Temple's bound as a function of the coupling for a linear rotor in an axial field

(a) A linear rotor has H = L² + V with V = gP and P = cos θ − 4 cos²θ, in units of its rotational constant. E₀ is its lowest energy. Enclose E₀ by explicit functions of a small g ≥ 0.
(b) As in (a), with P = cos θ − 2 cos²θ.

Bounds are rounded outwards (lower ones down, upper ones up). Percentage gaps come from the rounded numbers as printed.

(a) The ground state has no node, so work among functions of θ alone. Here ∇²ψ = ψ″ + ψ′ cot θ, with weight sin θ. Put c = cos θ ∈ [−1, 1].

At g = 0, φ = 1 has energy 0 and the next level is 2. As
  P + 5 = −4c² + c + 5 = (c + 1)(5 − 4c) ≥ 0
the next level stays at or above 2 − 5g. Averaging over the normalized measure, ⟨cⁿ⁺²⟩/⟨cⁿ⟩ = (n + 1)/(n + 3) and odd moments vanish, so ⟨c²⟩ = 1/3, ⟨c⁴⟩ = 1/5, ⟨c⁶⟩ = 1/7 and ⟨c⁸⟩ = 1/9. Then
  ⟨P⟩ = ⟨−4c² + c⟩ = −4/3
  ⟨P²⟩ = ⟨16c⁴ − 8c³ + c²⟩ = 16/5 + 1/3 = 53/15
so for g < 6/11, Temple's inequality puts E₀ between η = −4g/3 and η − (79/45)g²/(2 − 11g/3).

The state ψ = (1 + gh)φ with h = 2c²/3 − c/2 − 2/9 has ⟨h⟩ = 0 and cancels the first order, leaving (H − η)ψ = g²Rφ with R = (P + 4/3)h = −8c⁴/3 + 8c³/3 + 23c²/18 − 8c/9 − 8/27. Here
  ⟨h²⟩ = ⟨4c⁴/9 − 2c³/3 − 5c²/108 + 2c/9 + 4/81⟩ = 4/45 − 5/324 + 4/81 = 199/1620
  ⟨R⟩ = ⟨−8c⁴/3 + 8c³/3 + 23c²/18 − 8c/9 − 8/27⟩ = −8/15 + 23/54 − 8/27 = −109/270
  ⟨hR⟩ = ⟨−16c⁶/9 + 28c⁵/9 + c⁴/9 − 197c³/108 − c²/27 + 28c/81 + 16/243⟩ = −16/63 + 1/45 − 1/81 + 16/243 = −1516/8505
  ⟨R²⟩ = ⟨64c⁸/9 − 128c⁷/9 + 8c⁶/27 + 104c⁵/9 − 55c⁴/36 − 104c³/27 + 8c²/243 + 128c/243 + 64/729⟩ = 64/81 + 8/189 − 11/36 + 8/729 + 64/729 = 473/756
So the squared norm is N = 1 + 199g²/1620, and the form of H − η is q = −109g²/270 − 1516g³/8505. With Δ = 2 − 11g/3, Temple's inequality reads (Δq − g⁴⟨R²⟩)/(ΔN − q) ≤ E₀ − η ≤ q/N while ΔN > q, that is
  (−109g²/135 + 3823g³/3402 + 407g⁴/14580)/(2 − 11g/3 + 263g²/405 − 9259g³/34020) ≤ E₀ − η ≤ (−109g²/270 − 1516g³/8505)/(1 + 199g²/1620)
Both sides start with the second-order term −109g²/270.

At three couplings, the last bounds on E₀ and their gap as a share of the second-order term are
g | lower | upper | numerical (uncertified) | size of that term | gap
1/19 | −0.0713213 | −0.0713193 | −0.0713202 | 0.00112 | 0.18%
1/8 | −0.173380 | −0.173309 | −0.173338 | 0.00631 | 1.1%
1/4 | −0.36263 | −0.36113 | −0.36159 | 0.0252 | 6.0%

(b) At g = 0, φ = 1 has energy 0 and the next level is 2. As
  P + 3 = −2c² + c + 3 = (c + 1)(3 − 2c) ≥ 0
the next level stays at or above 2 − 3g. Averaging over the normalized measure, ⟨cⁿ⁺²⟩/⟨cⁿ⟩ = (n + 1)/(n + 3) and odd moments vanish, so ⟨c²⟩ = 1/3, ⟨c⁴⟩ = 1/5, ⟨c⁶⟩ = 1/7 and ⟨c⁸⟩ = 1/9. Then
  ⟨P⟩ = ⟨−2c² + c⟩ = −2/3
  ⟨P²⟩ = ⟨4c⁴ − 4c³ + c²⟩ = 4/5 + 1/3 = 17/15
so for g < 6/7, Temple's inequality puts E₀ between η = −2g/3 and η − (31/45)g²/(2 − 7g/3).

The state ψ = (1 + gh)φ with h = c²/3 − c/2 − 1/9 has ⟨h⟩ = 0 and cancels the first order, leaving (H − η)ψ = g²Rφ with R = (P + 2/3)h = −2c⁴/3 + 4c³/3 − c²/18 − 4c/9 − 2/27. Here
  ⟨h²⟩ = ⟨c⁴/9 − c³/3 + 19c²/108 + c/9 + 1/81⟩ = 1/45 + 19/324 + 1/81 = 151/1620
  ⟨R⟩ = ⟨−2c⁴/3 + 4c³/3 − c²/18 − 4c/9 − 2/27⟩ = −2/15 − 1/54 − 2/27 = −61/270
  ⟨hR⟩ = ⟨−2c⁶/9 + 7c⁵/9 − 11c⁴/18 − 29c³/108 + 11c²/54 + 7c/81 + 2/243⟩ = −2/63 − 11/90 + 11/162 + 2/243 = −662/8505
  ⟨R²⟩ = ⟨4c⁸/9 − 16c⁷/9 + 50c⁶/27 + 4c⁵/9 − 13c⁴/12 − 4c³/27 + 50c²/243 + 16c/243 + 4/729⟩ = 4/81 + 50/189 − 13/60 + 50/729 + 4/729 = 1943/11340
So the squared norm is N = 1 + 151g²/1620, and the form of H − η is q = −61g²/270 − 662g³/8505. With Δ = 2 − 7g/3, Temple's inequality reads (Δq − g⁴⟨R²⟩)/(ΔN − q) ≤ E₀ − η ≤ q/N while ΔN > q, that is
  (−61g²/135 + 6319g³/17010 + 1049g⁴/102060)/(2 − 7g/3 + 167g²/405 − 4751g³/34020) ≤ E₀ − η ≤ (−61g²/270 − 662g³/8505)/(1 + 151g²/1620)
Both sides start with the second-order term −61g²/270.

At three couplings, the last bounds on E₀ and their gap as a share of the second-order term are
g | lower | upper | numerical (uncertified) | size of that term | gap
1/12 | −0.0571717 | −0.0571684 | −0.0571699 | 0.00157 | 0.21%
1/5 | −0.143075 | −0.142957 | −0.143004 | 0.00904 | 1.3%
1/2 | −0.4051 | −0.3980 | −0.3997 | 0.0565 | 13%